Squares of spin sums for a Heisenberg magnet on a graph of seven sites and eleven bonds

Site i has spin sᵢ and spin vector Sᵢ (ħ = 1). Enclose the lowest eigenvalue E₀ of
  (a) H = 2S₁·S₂ + 2S₁·S₃ + S₂·S₄ + S₂·S₅ + S₃·S₆ + S₃·S₇ + S₄·S₅ + S₄·S₇ + S₅·S₆ + 2S₅·S₇ + S₆·S₇, with spin 5/2 on sites 1, 2, 3, 5 and 7; 2 on sites 4 and 6
  (b) H = S₁·S₂ + S₁·S₃ + S₂·S₄ + S₂·S₅ + S₃·S₆ + S₃·S₇ + S₄·S₅ + S₄·S₇ + S₅·S₆ + S₅·S₇ + S₆·S₇, with spin 7/2 on sites 1, 4 and 6; 1 on sites 2, 3, 5 and 7

Bounds are rounded outwards (lower ones down, upper ones up). Percentages come from the rounded numbers as printed, and those for product states are rounded up.

(a) Each Sᵢ² is a number, so any diagonal may be added to the matrix of couplings. The diagonal (4, 5/2, 5/2, 2, 5/2, 2, 5/2) makes it positive semidefinite:
  2H + 4S₁² + (5/2)S₂² + (5/2)S₃² + 2S₄² + (5/2)S₅² + 2S₆² + (5/2)S₇² = (2S₁ + S₂ + S₃)² + (1/2)(S₂ + 2S₄ + S₅ + S₇)² + (1/4)(2S₂ − 2S₃ + S₅ − S₇)² + (1/2)(S₃ + S₅ + 2S₆ + S₇)² + (5/4)(S₅ + S₇)².
So E₀ ≥ −[4·(35/4) + (5/2)·(35/4) + (5/2)·(35/4) + 2·6 + (5/2)·(35/4) + 2·6 + (5/2)·(35/4)]/2 = −293/4 = −73.25. Not every square can vanish:
  (2S₁ + S₂ + S₃)² ≥ 5. With A = S₁ and B = S₂ + S₃ it equals 2(A + B)² + 2A² − B², which is least when A + B, A and B have the spins 3/2, 5/2 and 4.
  (S₂ + 2S₄ + S₅ + S₇)² ≥ 15/4. With A = S₂ + S₅ + S₇ and B = S₄ it equals 2(A + B)² − A² + 2B², which is least when the spins are 3/2, 7/2 and 2.
  (S₃ + S₅ + 2S₆ + S₇)² ≥ 15/4. With A = S₃ + S₅ + S₇ and B = S₆ it equals 2(A + B)² − A² + 2B², which is least when the spins are 3/2, 7/2 and 2.
This adds [5 + (1/2)·(15/4) + (1/2)·(15/4)]/2, and E₀ ≥ −551/8 = −68.875.

For an upper bound, take coherent spins in a plane, with sites 1 to 7 at 0°, 210°, 150°, 30°, 90°, 330°, 270°. Each bond gives its coupling times sᵢsⱼ times a cosine. Leaving out any zeros, ⟨H⟩ = (25/2)·(−√3/2) + (25/2)·(−√3/2) + 5·(−1) + (25/4)·(−1/2) + 5·(−1) + (25/4)·(−1/2) + 5·(1/2) + 5·(−1/2) + 5·(−1/2) + (25/2)·(−1) + 5·(1/2) = −115/4 − 25√3/2 ≤ −50.4006. For classical vectors of lengths sᵢ the same identity gives H ≥ −207/4, so no product state is more than 2.7% deeper.

To do better, take the state with
  S₁ + S₄ + S₆ (spin 13/2) and S₂ + S₃ (spin 5) coupled to spin 3/2 up, with scalar product −75/2 and ⟨S₁ᶻ⟩ = 45/26, ⟨S₂ᶻ⟩ = ⟨S₃ᶻ⟩ = −3/2, ⟨S₄ᶻ⟩ = ⟨S₆ᶻ⟩ = 18/13
  the singlet S₅·S₇ = −35/4
In a group of sites at its largest spin p, Sᵢ acts as sᵢ/p times the group's spin, and an inner bond gives sᵢsⱼ. The moments follow from a rule: if spins p and q are coupled to total spin S with Sᶻ = S, the first has the mean z component [S(S+1) + p(p+1) − q(q+1)]/(2S + 2). A bond between separate factors of the state gives ⟨Sᵢᶻ⟩⟨Sⱼᶻ⟩. This gives ⟨H⟩ = 2·(−375/52) + 2·(−375/52) − 75/13 − 75/13 + 2·(−35/4) = −1505/26 ≤ −57.8846.

Hence −68.875 ≤ E₀ ≤ −57.8846, a gap of 19% of the trial energy's depth below the spectrum's mean (at 0).

(b) The diagonal (1, 4, 4, 1, 4, 1, 4) makes the couplings positive semidefinite:
  2H + S₁² + 4S₂² + 4S₃² + S₄² + 4S₅² + S₆² + 4S₇² = (S₁ + S₂ + S₃)² + (S₂ + S₄ + S₅ + S₇)² + (1/3)(3S₅ + S₆)² + (1/2)(2S₂ − S₃ − S₇)² + (1/6)(3S₃ + 2S₆ + 3S₇)² + (S₃ − S₇)².
So E₀ ≥ −[63/4 + 4·2 + 4·2 + 63/4 + 4·2 + 63/4 + 4·2]/2 = −317/8 = −39.625. Also
  (S₁ + S₂ + S₃)² ≥ 15/4, as its spin is at least 3/2.
  (S₂ + S₄ + S₅ + S₇)² ≥ 3/4, as its spin is at least 1/2.
  (3S₅ + S₆)² ≥ 27/4. With A = S₅ and B = S₆ it equals 3(A + B)² + 6A² − 2B², which is least when the spins are 5/2, 1 and 7/2.
  (2S₂ − S₃ − S₇)² ≥ 6. With A = S₂ and B = S₃ + S₇ it equals −2(A + B)² + 6A² + 3B², which is least when the spins are 2, 1 and 1.
  (3S₃ + 2S₆ + 3S₇)² ≥ 9. With A = S₃ + S₇ and B = S₆ it equals 6(A + B)² + 3A² − 2B², which is least when the spins are 3/2, 2 and 7/2.
  (S₃ − S₇)² ≥ 2. With A = S₃ and B = S₇ it equals −(A + B)² + 2A² + 2B², which is least when the spins are 2, 1 and 1.
This adds [15/4 + 3/4 + (1/3)·(27/4) + (1/2)·6 + (1/6)·9 + 2]/2, and E₀ ≥ −33.

For an upper bound, take coherent spins in a plane, with sites 1 to 7 at 0°, 180°, 180°, 0°, 180°, 0°, 180°. Then ⟨H⟩ = (7/2)·(−1) + (7/2)·(−1) + (7/2)·(−1) + 1 + (7/2)·(−1) + 1 + (7/2)·(−1) + (7/2)·(−1) + (7/2)·(−1) + 1 + (7/2)·(−1) = −25. For classical vectors the same identity gives H ≥ −211/8, so no product state is more than 5.5% deeper.

To do better, take the state with
  S₁ + S₄ + S₆ (spin 21/2) and S₂ + S₃ + S₅ + S₇ (spin 4) coupled to spin 13/2 up, with scalar product −46 and ⟨S₁ᶻ⟩ = ⟨S₄ᶻ⟩ = ⟨S₆ᶻ⟩ = 299/90, ⟨S₂ᶻ⟩ = ⟨S₃ᶻ⟩ = ⟨S₅ᶻ⟩ = ⟨S₇ᶻ⟩ = −13/15
This gives ⟨H⟩ = −23/6 − 23/6 − 23/6 + 1 − 23/6 + 1 − 23/6 − 23/6 − 23/6 + 1 − 23/6 = −83/3 ≤ −27.6666.

Hence −33 ≤ E₀ ≤ −27.6666, a gap of 19% of the trial energy's depth below the spectrum's mean (at 0).